A one-dimensional complex A₃B₂ with contact forces

The real line holds three bosons A of mass 4 and charge −1 and two bosons B of mass 3 and charge 2. H = Σpᵢ²/2mᵢ + Σgᵢⱼδ(xᵢ − xⱼ) over ten pairs (ħ = 1), with the charges' products g(AA) = 1, g(AB) = −2 and g(BB) = 4. Is A₃B₂ stable, and where is the bottom E of its spectrum?

Decimal bounds, including those on the margin of stability, are rounded outwards (lower ones down, upper ones up). Percentages come from the printed bounds.

A pair of reduced mass μ has the cusp exp(−κ|x|), with κ = −μg: κ(AA) = −1 × 2 = −2, κ(AB) = 2 × 12/7 = 24/7 and κ(BB) = −4 × 3/2 = −6. So AB is bound at −½ × 24/7 × 2 = −24/7.

Hall–Post: the internal kinetic energy is the sum of the pairs' relative ones with weights (mᵢ + mⱼ)/18, and each weight divides that pair's energy. Dropping the AA and BB repulsion leaves E ≥ −6 × (24/7)/(7/18) = −2592/49 ≥ −52.8980.

Barta: E is at least the least Hψ/ψ of any positive ψ. The product ψ of the ten cusps cancels every δ, and decays in each gap at the rate a = Σκ of the pairs spanning it. With vᵢ = −∂ᵢ ln ψ/mᵢ, the six orderings up to reflection have
ordering | a | v | Hψ/ψ = −Σ½mv² | probability
AAABB | 20/7, 68/7, 144/7, 30/7 | −5/7, −12/7, −19/7, 38/7, 10/7 | −50/49 − 288/49 − 722/49 − 2166/49 − 150/49 = −3376/49 | 0.0002
AABAB | 20/7, 68/7, 2/7, 30/7 | −5/7, −12/7, 22/7, −1, 10/7 | −50/49 − 288/49 − 726/49 − 2 − 150/49 = −1312/49 | 0.0136
AABBA | 20/7, 68/7, 2/7, 20/7 | −5/7, −12/7, 22/7, −6/7, 5/7 | −50/49 − 288/49 − 726/49 − 54/49 − 50/49 = −1168/49 | 0.0205
ABAAB | 20/7, 2/7, 2/7, 30/7 | −5/7, 6/7, 0, −1, 10/7 | −50/49 − 54/49 − 2 − 150/49 = −352/49 | 0.4635
ABABA | 20/7, 2/7, 2/7, 20/7 | −5/7, 6/7, 0, −6/7, 5/7 | −50/49 − 54/49 − 54/49 − 50/49 = −208/49 | 0.3477
BAAAB | 30/7, 2/7, 2/7, 30/7 | −10/7, 1, 0, −1, 10/7 | −150/49 − 2 − 2 − 150/49 = −496/49 | 0.1545
The least value, in AAABB, proves E ≥ −3376/49 ≥ −68.8980. The probabilities go as 1/Πa, halved for ABABA and BAAAB with no separate mirror image, and averaging with their unrounded values gives E ≤ −7.2354.

The v need not be a gradient. Squaring ∂ᵢ + mᵢvᵢ proves E ≥ −max Σ½mv² whenever the separation speeds of two neighbours, before and after their exchange, add up to at least −2g: −2 for AA, 4 for AB and −8 for BB. The optimum rounds to this, with v reversed and negated in mirror images.
ordering | v | Σ½mv²
AAABB | 0, −0.51, −1.51, 2.68, −0.01 | 15.85415
AABAB | −0.82, −1.82, 0.73, 0.54, 2.1 | 15.96715
AABBA | −0.32, −1.32, 2.17, −1.4, 1.04 | 15.85615
ABAAB | −1.71, −0.7, 0.75, −0.25, 2.31 | 15.83735
ABABA | −1.95, −0.51, 0, 0.51, 1.95 | 15.9903
BAAAB | −1.99, 1, 0, −1, 1.99 | 15.8803
In AABBA, for instance, AA has 2 × (−1) = −2, AB has 3.49 + 0.51 = 4 with ABABA, BB has 2 × (−3.57) = −7.14 and BA has 2.44 + 1.56 = 4 with AABAB. Hence E ≥ −15.9903.

For an upper bound, let the rate in a gap depend freely on the two groups that it separates: a = 4.6 for A–A₂B₂, 5.8 for B–A₃B, 10 for A₂–AB₂, 4.3 for AB–A₂B and 16.5 for B₂–A₃.
ordering | probability | v | Σ½mv² | contacts Σga
AAABB | 0.0360 | −1.15, −1.35, −1.625, 107/30, 29/15 | 36.26 | 4.6 + 10 − 33 + 23.2 = 4.8
AABAB | 0.1382 | −1.15, −1.35, 1.9, −0.375, 29/15 | 17.59 | 4.6 − 20 − 8.6 − 11.6 = −35.6
AABBA | 0.1743 | −1.15, −1.35, 1.9, −0.1, 1.15 | 14.37 | 4.6 − 20 + 17.2 − 9.2 = −7.4
ABAAB | 0.3214 | −1.15, 0.1, 0, −0.375, 29/15 | 8.548 | −9.2 − 8.6 + 4.3 − 11.6 = −25.1
ABABA | 0.2026 | −1.15, 0.1, 0, −0.1, 1.15 | 5.320 | −9.2 − 8.6 − 8.6 − 9.2 = −35.6
BAAAB | 0.1275 | −29/15, 0.375, 0, −0.375, 29/15 | 11.78 | −11.6 + 4.3 + 4.3 − 11.6 = −14.6
The unrounded entries give E ≤ −11.6119, and sums of 3, 8 and 24 such functions, with identical particles told apart and then symmetrized, give −11.9320, −12.3305 and −12.5118 (5.5 s).

Against E ≤ −12.5118, relative gaps are 323% for Hall–Post, 451% for Barta and 27% for the unrounded v, whose bound is −15.8853 (10 ms). Dropping the AA repulsion lowers that to −21.026. Dropping the BB repulsion lowers that to −21.460. Uncertified, the optimum's multipliers (and the trial state) give probability 0.199 (0.301) to ABAAB, 0.169 (0.192) to AABAB and 0.089 (0.169) to ABABA, the trial state's three likeliest orderings, while ⟨δ⟩ is 0.96 (1.44) for AA, 2.89 (2.73) for AB and under 0.01 (0.84) for BB.

The same bound on the fragments gives thresholds of at least −11.1970 for A + A₂B₂, at least −9.8623 for AB + A₂B, at least −8.8226 for B + A₃B, at least −5.8241 for A₂ + AB₂ and 0 for B₂ + A₃. So A₃B₂ is stable, by at least 1.3148, or about 11% of |E|.